Saturation field of competing exchange on the kagome lattice with bonds across the hexagons, J = (−1, 1)

Spins 1/2 sit on the infinite kagome lattice with bonds across the hexagons. Its 2D cell has three sites (A1 to A3), and A2(0,1) is A2 shifted by (0,1) cells. Each cell's nine bonds form two symmetry classes:
class 1, J₁ = −1: A1–A2, A1–A2(0,1), A1–A3, A1–A3(−1,1), A2–A3, A2–A3(−1,0) (making a connected net)
class 2, J₂ = 1: A1–A1(1,0), A2–A2(1,−1), A3–A3(0,1) (diameters of the hexagons, making chains)
H = Σ J Sᵢ·Sⱼ − h Σ Sᶻᵢ counts each bond once, with ħ = 1. Bound h*, the least h at which the fully polarized state is a ground state.

Bounds are rounded outwards (lower ones down, upper ones up). Gaps and percentages come from the printed bounds.

Let p₁, p₂ average the singlet projector Π = 1/4 − S·S by class, and n average ν = 1/2 − Sᶻ. A cell's energy exceeds the polarized state's by 6p₁ − 3p₂ + 3hn. Since 0 ≤ Πᵢⱼ ≤ νᵢ + νⱼ, and the antiferromagnetic couplings sum to 2 at A1, h* ≤ 2.

Give a magnon, or one flipped spin, the amplitudes u = 0, 1, 1 on A1, A2, A3, changing sign with each step along the second axis. A bond's Π is then (Δu)²/2, and by class Σ(Δu)² is 4 × 1² = 4 and 2 × 2² = 8. So h* ≥ (−4 + 8)/(2 × 2) = 1.

Each of these optimized states lies below the polarized one for h under its entry, by interval arithmetic.
state | h* ≥
twelve unentangled spins, repeated by (2,0) (0,2), with n = 0.05 | 0.932
one 16-site and one 8-site cluster, repeated by (3,−2) (1,2), with n = 0.03 | 0.935
one 16-site and one 8-site cluster joined by three 4-site and two 3-site gates, repeated by (3,−2) (1,2), with n = 0.04 | 0.935
A search for compact bound states of two, three or four magnons found none that beats one magnon.

Spread the coefficients of 6p₁ − 3p₂ + 3hn over a cluster to make an operator W, perhaps with added terms whose weights cancel over equivalent places. If W ≥ 0, then summing its symmetry copies shows that no state lies below the polarized one, so h* ≤ h. Here are six of 48 clusters tried with tuned weights, each the best trade-off of bound and simplicity in its size range, except V, picked as a weaker contrast:
I, a class-2 bond with three of its ten neighbours: A1, A1(1,0), A2(0,1), A2(1,0), A3
II, a class-1 triangle with four of its twelve neighbours: A1, A2, A3, A2(1,0), A2(0,1), A1(1,0), A3(0,1)
III, a square with two of its twelve neighbours and two further sites: A1, A3, A3(0,1), A1(1,0), A2(1,0), A2(0,1), A2(2,−1), A2(−1,2)
IV, a square with seven of its eleven neighbours and one further site: A1, A2, A3(−1,0), A1(−1,0), A1(0,−1), A2(−1,1), A3(−1,1), A1(−1,1), A2(0,1), A3(−2,1), A2(1,−1), A3(−1,−1)
V, a square with eight of its twelve neighbours: A1, A3, A3(0,1), A1(1,0), A2(1,0), A2(0,1), A2, A2(1,1), A1(0,1), A3(1,0), A1(1,−1), A3(−1,1)
VI, a square with nine of its eleven neighbours and one further site: A1, A2, A3(−1,0), A1(−1,0), A1(0,−1), A2(−1,1), A3(−1,1), A1(−1,1), A3, A2(−1,0), A2(0,1), A3(−2,1), A2(1,−1), A3(−1,−1)
The table has the best h at which a search by Newton's method certified each, to 0.001, with the number of free weights in brackets.
cluster | sites | equal weights | tuned weights | added pair terms | added three-site terms | gap relative to 1.000 | seconds
I | 5 | 1.952 | 1.381 (3) | 1.347 (9) | 1.334 (22) | 33% | 0.6
II | 7 | 1.557 | 1.318 (8) | 1.312 (22) | 1.307 (55) | 31% | 2
III | 8 | 1.524 | 1.231 (5) | 1.182 (13) | 1.177 (27) | 18% | 4
IV | 12 | 2.562 | 1.221 (15) | 1.167 (65) | not run | 17% | 31
V | 12 | 2.421 | 1.302 (2) | 1.273 (6) | not run | 27% | 7
VI | 14 | 2.857 | 1.219 (18) | not run | not run | 22% | 26

At h = 1.24, number the sites of III from 1 to 8 and share out these weights evenly:
Π, class 1, total 6: 2.21 over 1–2, 3–4; 3.79 over 1–6, 2–5, 3–6, 4–5
Π, class 2, total −3: −1.45 over 1–4, 2–3; −0.36 over 5–6; −1.19 over 5–7, 6–8
ν, total 3.72: 1.57 over 1, 2, 3, 4; 1.2 over 5, 6; 0.95 over 7, 8
With 1 to 6 flipped spins, W's lowest levels are 0.0074, 0.057, 0.0067, 0.094, 0.98, 1.8, and no other sector of flipped spins goes below the least of them. Interval Cholesky factorization proves W ≥ 0.0067 outside the polarized state, where it vanishes, so h* ≤ 1.24. The table's 1.231 comes from a separate certificate at that h, with the weights tuned to seven decimals.

The best upper bound is the table's entry for IV with added pair terms, whose certificate isn't printed. So 1.000 ≤ h* ≤ 1.167. Cluster IV closes 83% of the distance from 2 to 1.000. No state tried beats the single magnon's 1.000, but the bounds leave room for one.